Band bottom of a tetragonal array of quantum dots with space group P4₂/n

A particle in the infinite continuum has H = −∇²/(4π²) + V. The cell is spanned by perpendicular vectors of lengths 1, 1 and 0.8. With centres in fractional coordinates, V = −2 in balls of radius 0.11 centred at (0.05, 0.8, 0.45), (0.2, 0.55, 0.95), (0.3, 0.95, 0.95), (0.45, 0.7, 0.45), (0.55, 0.3, 0.55), (0.7, 0.05, 0.05), (0.8, 0.45, 0.05) and (0.95, 0.2, 0.55); and V = 0 elsewhere. Bound its least energy E₀.

Bounds are rounded outwards (lower ones down, upper ones up), and each term in a sum's upper bound is rounded up. Percentage widths come from the printed numbers.

The balls fill f = 8×(4π/3)×0.11³/0.8 ≈ 0.055753 of the cell. So ⟨V⟩ ≈ −0.11151, its variance is σ² ≈ 0.21058, and −2 ≤ E₀ ≤ −0.1115. Wave vectors are listed in the reciprocal basis, so exp(2πi G·r) is periodic for integers G = (h, j, l), and |G|² = h² + j² + 1.5625l². The ground state is periodic, and every wave but the constant has kinetic energy t = |G|² ≥ 1. Temple's bound fails, since 1 − 2 doesn't exceed ⟨V⟩. Capping all those t at 1 lowers H to 1 + V minus the projector on the constant. So E is a lower bound if 1 + V − E is positive, with harmonic mean at least 1. At E = −1.1013 that mean is 1/(0.055753/0.1013 + 0.944247/2.1013) ≈ 1.00026.

The Fourier coefficients are V(G) = V f F S, where F = 3(sin x − x cos x)/x³ at x = 2π|G| × radius, and S is the mean of exp(−2πi G·r) over the centres. Let w sum |V(G)|² over a set of equivalent G, so that by Parseval the w total σ². Among the first shells, it vanishes for (1, 0, 0), (0, 0, 1), (2, 0, 0), (2, 1, 0) and (1, 2, 0). Off the constant, H ≥ t − 2, so by the Schur complement any E below −1 with Σ w/(t − 2 − E) ≤ ⟨V⟩ − E is a lower bound. Try E = −1.0001, with F and w calculated from unrounded values:

G | count | t | x | F | S | w | w/(t − 0.9999) ≤
(1, 1, 0) | 4 | 2 | 0.98 | 0.908 | 0.294 | 0.00354 | 0.00354
(1, 0, 1) | 8 | 2.5625 | 1.11 | 0.883 | 0.099 | 0.000763 | 0.00049
(1, 1, 1) | 8 | 3.5625 | 1.30 | 0.840 | −0.280 | 0.00548 | 0.00214

The remaining 0.2008, or 95% of σ², has t ≥ 5.5625 and adds at most 0.04401. The total, 0.05018, is under ⟨V⟩ − E ≥ 0.88859, so E₀ ≥ −1.0001, which beats −1.1013.

In real space, cut out a ball of radius 0.206 around each dot, with a free (Neumann) wall, which can only lower the energy. These don't overlap, and H ≥ 0 between them. At E = −0.3398 the radial solution sin(qr)/r has q ≈ 8.0958, no node, and u′/u ≈ −2.5407 at r = 0.11. The outer solution, with decay rate 3.6626 and no slope at the wall, has the lower value −2.5415 there. Joined, they make a positive u with Hu ≥ Eu, so E₀ ≥ −0.3398, which is better than −1.0001.

Now keep all waves below t = Λ, and write [g] for a function's matrix in them. Schur's bound subtracts ([V²] − [V]²)/(Λ − 2 − E) from [V]. Capping the kinetic energy at Λ replaces [V] by [1/(Λ + V − E)]⁻¹ − Λ + E, since a positive g is at least [1/g]⁻¹. Either way, E is a lower bound if t plus that matrix has no eigenvalue below E.

waves | Λ | Ritz (upper) | Schur | capped | width/(⟨V⟩ − E₀) | time
1 | 1 | −0.11 | −1.20 | −1.11 | 4134% | 7 ms
19 | 3.56 | −0.11 | −0.24 | −0.23 | 496% | 7 ms
47 | 6.25 | −0.121 | −0.169 | −0.164 | 178% | 11 ms
153 | 13 | −0.131 | −0.145 | −0.143 | 50% | 36 ms
395 | 24.25 | −0.1350 | −0.1387 | −0.1385 | 14% | 0.2 s
1011 | 45 | −0.1357 | −0.1372 | −0.1372 | 6.2% | 2.3 s

So −0.1372 ≤ E₀ ≤ −0.1357. The table's percentages take ⟨V⟩ − E₀ as 0.02419. From 153 waves on, the width falls about as Λ^−1.7. The Ritz state has kinetic energy 0.029, and 8.2% of its weight in the balls, which fill 5.6%.

Second-order perturbation theory has Σw/t ≈ 0.00177 + 0.00030 + 0.00154, plus at most 0.03610. Its energy, in [−0.1513, −0.1151], isn't placed on either side of E₀ by these bounds.

At other strengths:

V scaled by | ⟨V⟩ | capped, one wave | E₀ from 395 waves
−1 | 0.1115 | 0.0376 | [0.0928, 0.0947]
0.25 | −0.0279 | −0.0507 | [−0.02933, −0.02916]
1 | −0.1115 | −1.1013 | [−0.1385, −0.1350]
4 | −0.4460 | −7.0632 | [−1.34, −1.14]